The magnetization curve of the spin-(1, 1, ½, 1) Heisenberg chain of linked three-pointed stars

Each cell n ∈ ℤ has spins aₙ, bₙ, cₙ and dₙ of lengths 1, 1, ½ and 1 (ħ = 1), and

H = H₀ − h Sᶻ_total, with H₀ = Σₙ [aₙ·bₙ + bₙ·cₙ + bₙ·dₙ + dₙ·aₙ₊₁].

Bound M, the ground state's Sᶻ per cell, for h ≥ 0.

Bounds on energies, M and h are rounded outwards (lower ones down, upper ones up). Widths come from the printed bounds.

Let e(h) be the ground-state energy per cell. At h = 2.8, the translates of

K = a₂·b₂ + b₁·c₁ + b₁·d₁ + d₁·a₂ − 2.8 aᶻ₂ − 1.75 bᶻ₁ − 1.05 bᶻ₂ − 2.8 cᶻ₁ − 2.8 dᶻ₁

add up to H. The lowest sectors of K begin at −7.202 for total Sᶻ = ½ (35 states), −7.696 for 3/2 (26), −7.8333 for 5/2 (14) and −7.377 for 7/2 (5). So e(2.8) ≥ −7.834.

Below, L ≤ e comes in the same way from clusters of up to seven spins, with the best added operator that cancels between translates. These are separate certificates, which are not printed, and L(2.8) = −7.67 improves on the bound from K. A matrix-product state with ⟨H₀⟩ ≤ ε and magnetization m (both rounded safely) gives e ≤ U = ε − hm, rounded up. Reversing all spins shows that M ≥ 0 for h > 0. A ground state at h is a trial state at h′, so (h′ − h)M ≤ U(h) − L(h′), and the best h′ on each side gives the last column. A cluster certificate proves M = 3.5 for h > 4.252.

h | ε | m | U | L | proved M
0 | −4.7823 | 0 | −4.7823 | −4.893 | within ±0.37
0.4 | −4.7268 | 0.2375 | −4.8218 | −4.927 | 0 to 0.69
0.8 | −4.5509 | 0.5432 | −4.9854 | −5.097 | 0.14 to 1.03
1.2 | −4.2131 | 0.8834 | −5.2731 | −5.394 | 0.44 to 1.32
1.6 | −3.7997 | 1.1795 | −5.6869 | −5.826 | 0.73 to 1.58
2 | −3.2895 | 1.4624 | −6.2143 | −6.329 | 1.02 to 1.82
2.4 | −2.7547 | 1.7021 | −6.8397 | −6.946 | 1.27 to 2.08
2.8 | −1.9164 | 2.0242 | −7.5841 | −7.67 | 1.59 to 2.42
3.2 | −0.866 | 2.3739 | −8.4624 | −8.559 | 1.98 to 2.64
3.6 | −0.026 | 2.621 | −9.4616 | −9.516 | 2.25 to 2.97
4 | 1.4015 | 2.9962 | −10.5833 | −10.647 | 2.66 to 3.30
4.4 | 3.5 | 3.5 | −11.9 | −11.9 | 3.5

The trial magnetization rises at every step of this grid until it saturates.

At h = 2, the rows 1.2 and 2.8 give (−5.394 + 6.2143)/0.8 ≤ M ≤ (−6.2143 + 7.67)/0.8. That interval depends on the cluster (a run of sites in the order a₁, b₁, c₁, d₁, a₂, …) as follows.

best of up to three clusters of each length, by the sum of both L | L(1.2) | L(2.8) | M(2) | width, as a part of saturation | time
a₁…a₂ | −5.597 | −7.843 | 0.77 to 2.04 | 36% | 0.2 s
a₁…b₂ | −5.418 | −7.675 | 0.99 to 1.83 | 24% | 0.8 s
first table (up to 7 spins) | −5.394 | −7.67 | 1.02 to 1.82 | 23% | 3 s

The rounded table can't prove an exactly flat plateau, but it limits how wide one can be. A state of magnetization M has ⟨H₀⟩ ≥ L + hM for every row of the first table. To be a ground state it must lie at or below every trial energy, which is possible only between the fields listed here for chosen values of M.

M | ⟨H₀⟩ ≥ | lowest h | highest h
1/2 | −4.697 | (−4.697 + 4.7823)/0.5 ≥ 0.17 | (−4.2131 + 4.697)/(0.8834 − 0.5) ≤ 1.27
3/2 | −3.329 | (−3.329 + 3.7997)/(1.5 − 1.1795) ≥ 1.46 | (−1.9164 + 3.329)/(2.0242 − 1.5) ≤ 2.70
5/2 | −0.516 | (−0.516 + 1.9164)/(2.5 − 2.0242) ≥ 2.94 | (1.4015 + 0.516)/(2.9962 − 2.5) ≤ 3.87